How densely can fermions fill a Landau level with some angular momenta forbidden?

Two species of fermions, in equal numbers, occupy one Landau level of the infinite plane, with magnetic length 1, and m is a pair's relative angular momentum. We bound the greatest filling ν, in particles per flux quantum, at which (a) no like pair has m = 1 or 3, and no unlike pair m = 0 or 1; (b) no like pair has m = 1 or 5, and no unlike pair m = 2 or 3; (c) no like pair has m = 1, 3 or 5, and no unlike pair m = 0, 1, 2 or 3.

Ceilings on ν are rounded up, and ratios come from the printed numbers.

A particle has on average aₘ ≥ 0 partners of relative angular momentum m in its own species, and bₘ ≥ 0 in the other. The guiding centres Rⱼ have three nonnegative structure factors s = ⟨|Σⱼσⱼ exp(ik·Rⱼ)|²⟩/N, averaged over angles. In s₊, σ = 1 and the mean density's peak is removed; in s₋, σ = ±1 by species; and in sₓ, σ flips the species. With [f] = ∫s f exp(−x/2) dx, x = k² and Laguerre's Lₘ(x),

aₘ = ν − 2(−1)ᵐ + ([Lₘ]₊ + [Lₘ]₋)/2, bₘ = ν + ([Lₘ]₊ − [Lₘ]₋)/2, [Lₘ]ₓ = (−1)ᵐ(2 − bₘ).

The last relation holds because swapping a pair's labels is, by the statistics, swapping its positions. Likewise aₘ = 0 for even m. A nonnegative function has a nonnegative moment, and adding amplitudes until only ν is left caps ν. Interval arithmetic proves each inequality for all x ≥ 0.

(a) a₁ = a₃ = b₀ = b₁ = 0. Halperin's state, with powers 5 (like) and 2 (unlike), reaches ν = 2/7.
W₊ = 0.549L₀ + 0.265L₁ + 0.1225L₂ + 0.046L₃ + 0.0175L₄ − 0.0005L₅ = 0.9995 − 0.7155x + 0.3605x²/2 − 0.111x³/6 + 0.015x⁴/24 + 0.0005x⁵/120 ≥ 0
W₋ = 0.188L₀ + 0.07L₁ + 0.1035L₂ + 0.056L₃ + 0.0165L₄ − 0.0005L₅ = 0.4335 − 0.5085x + 0.3655x²/2 − 0.117x³/6 + 0.014x⁴/24 + 0.0005x⁵/120 ≥ 0
Y = 0.033L₀ + 0.011L₁ + 0.019L₂ + 0.01L₃ + 0.003L₄ = 0.076 − 0.091x + 0.067x²/2 − 0.022x³/6 + 0.003x⁴/24 ≥ 0

x | 0.5 | 1 | 2 | 3.9 | 7 | 9.4 | 12.9
W₊ | 0.685 | 0.446 | 0.152 | 0.002 | 0.048 | 0.020 | 0.847
W₋ | 0.223 | 0.089 | 0.001 | 0.212 | 0.611 | 0.465 | 0.067
Y | 0.038 | 0.015 | 0.001 | 0.042 | 0.123 | 0.111 | 0.067

So 0 ≤ [W₊]₊ + [W₋]₋ + [Y]ₓ + 0.002b₄ + 0.001a₅ = 1.19 − 1.999ν, and ν ≤ 0.5953.

(b) a₁ = a₅ = b₂ = b₃ = 0. Halperin's state, with powers 7 (like) and 4 (unlike), reaches ν = 2/11.
W₊ = 0.5965L₀ + 0.239L₁ + 0.177L₂ − 0.0105L₃ − 0.001L₄ − 0.0005L₅ = 1.0005 − 0.555x + 0.1345x²/2 + 0.0195x³/6 − 0.0035x⁴/24 + 0.0005x⁵/120 ≥ 0
W₋ = 0.5955L₀ + 0.238L₁ + 0.1L₂ + 0.0105L₃ − 0.001L₄ − 0.0005L₅ = 0.9425 − 0.463x + 0.1205x²/2 − 0.0015x³/6 − 0.0035x⁴/24 + 0.0005x⁵/120 ≥ 0
Y = 0.001L₀ − 0.001L₁ + 0.001L₂ = 0.001 − 0.001x + 0.001x²/2 ≥ 0

x | 0.5 | 1.1 | 2 | 3.4 | 4.3 | 7 | 9.8 | 15
W₊ | 0.740 | 0.475 | 0.183 | 0.001 | 0.072 | 1.245 | 4.111 | 14.56
W₋ | 0.726 | 0.506 | 0.253 | 0.037 | 0.002 | 0.288 | 0.988 | 2.491
Y | 0.001 | 0.001 | 0.001 | 0.003 | 0.006 | 0.019 | 0.039 | 0.099

So 0 ≤ [W₊]₊ + [W₋]₋ + [Y]ₓ = 1.988 − 2.001ν, and ν ≤ 0.9936.

(c) a₁ = a₃ = a₅ = b₀ = b₁ = b₂ = b₃ = 0. Halperin's state, with powers 7 (like) and 4 (unlike), reaches ν = 2/11.
W₊ = 0.517L₀ + 0.2595L₁ + 0.1505L₂ + 0.059L₃ + 0.015L₄ − 0.0005L₅ = 1.0005 − 0.795x + 0.4125x²/2 − 0.114x³/6 + 0.0125x⁴/24 + 0.0005x⁵/120 ≥ 0
W₋ = 0.001L₀ − 0.0005L₁ + 0.0005L₂ − 0.001L₃ + 0.001L₄ − 0.0005L₅ = 0.0005 + 0.001x − 0.0015x²/2 + 0.002x³/6 − 0.0015x⁴/24 + 0.0005x⁵/120 ≥ 0
Y = 0.013L₀ − 0.001L₁ + 0.009L₂ − 0.001L₃ + 0.014L₄ = 0.034 − 0.07x + 0.09x²/2 − 0.055x³/6 + 0.014x⁴/24 ≥ 0

x | 0.5 | 1.2 | 2 | 3.1 | 4 | 6.8 | 12.9
W₊ | 0.652 | 0.312 | 0.092 | 0.001 | 0.042 | 0.331 | 0.191
W₋ | 0.001 | 0.001 | 0.001 | 0.002 | 0.002 | 0.004 | 0.362
Y | 0.009 | 0.0002 | 0.010 | 0.030 | 0.037 | 0.004 | 3.095

So 0 ≤ [W₊]₊ + [W₋]₋ + [Y]ₓ = 0.814 − 2.001ν, and ν ≤ 0.4068.

Optimized ceilings on ν follow, first from the pair constraints up to a given m, and last with one group of them left out.

Constraints | (a) | (b) | (c) | Time
m ≤ 3 | 0.6668 | – | – | 0.09 s
m ≤ 5 | 0.5890 | 0.9895 | 0.4001 | 0.1 s
m ≤ 7 | 0.5845 | 0.8998 | 0.3806 | 0.1 s
m ≤ 11 | 0.5640 | 0.8945 | 0.3628 | 0.2 s
m ≤ 15 | 0.5612 | 0.8942 | 0.3531 | 0.4 s
m ≤ 19 | 0.5610 | 0.8908 | 0.3479 | 0.4 s
m ≤ 18 without aₘ ≥ 0 | 0.5631 | 0.8960 | 0.3533 | –
m ≤ 19 without bₘ ≥ 0 | 0.5854 | 0.8908 | 0.3758 | –
m ≤ 19 without sₓ ≥ 0 | 0.5719 | 0.8908 | 0.3592 | –

So the greatest filling lies (a) between 2/7 and 0.5610, a ratio of 1.96; (b) between 2/11 and 0.8908, a ratio of 4.90; (c) between 2/11 and 0.3479, a ratio of 1.91. With pair constraints alone, the relaxations' optima begin with these uncertified amplitudes, where 0 means under 0.0005:

m | 0 | 1 | 2 | 3 | 4 | 5 | 6 | 7 | 8 | 9
(a) aₘ | 0 | 0 | 0 | 0 | 0 | 3.19 | 0 | 1.49 | 0 | 1.60
(a) bₘ | 0 | 0 | 2.82 | 1.04 | 0 | 0.15 | 0 | 0 | 0 | 0
(b) aₘ | 0 | 0 | 0 | 4.49 | 0 | 0 | 0 | 0.11 | 0 | 4.43
(b) bₘ | 0.90 | 1.64 | 0 | 0 | 0.77 | 1.90 | 1.37 | 1.88 | 0.68 | 0.37
(c) aₘ | 0 | 0 | 0 | 0 | 0 | 0 | 0 | 2.57 | 0 | 0
(c) bₘ | 0 | 0 | 0 | 0 | 3.14 | 1.00 | 0 | 0 | 0 | 0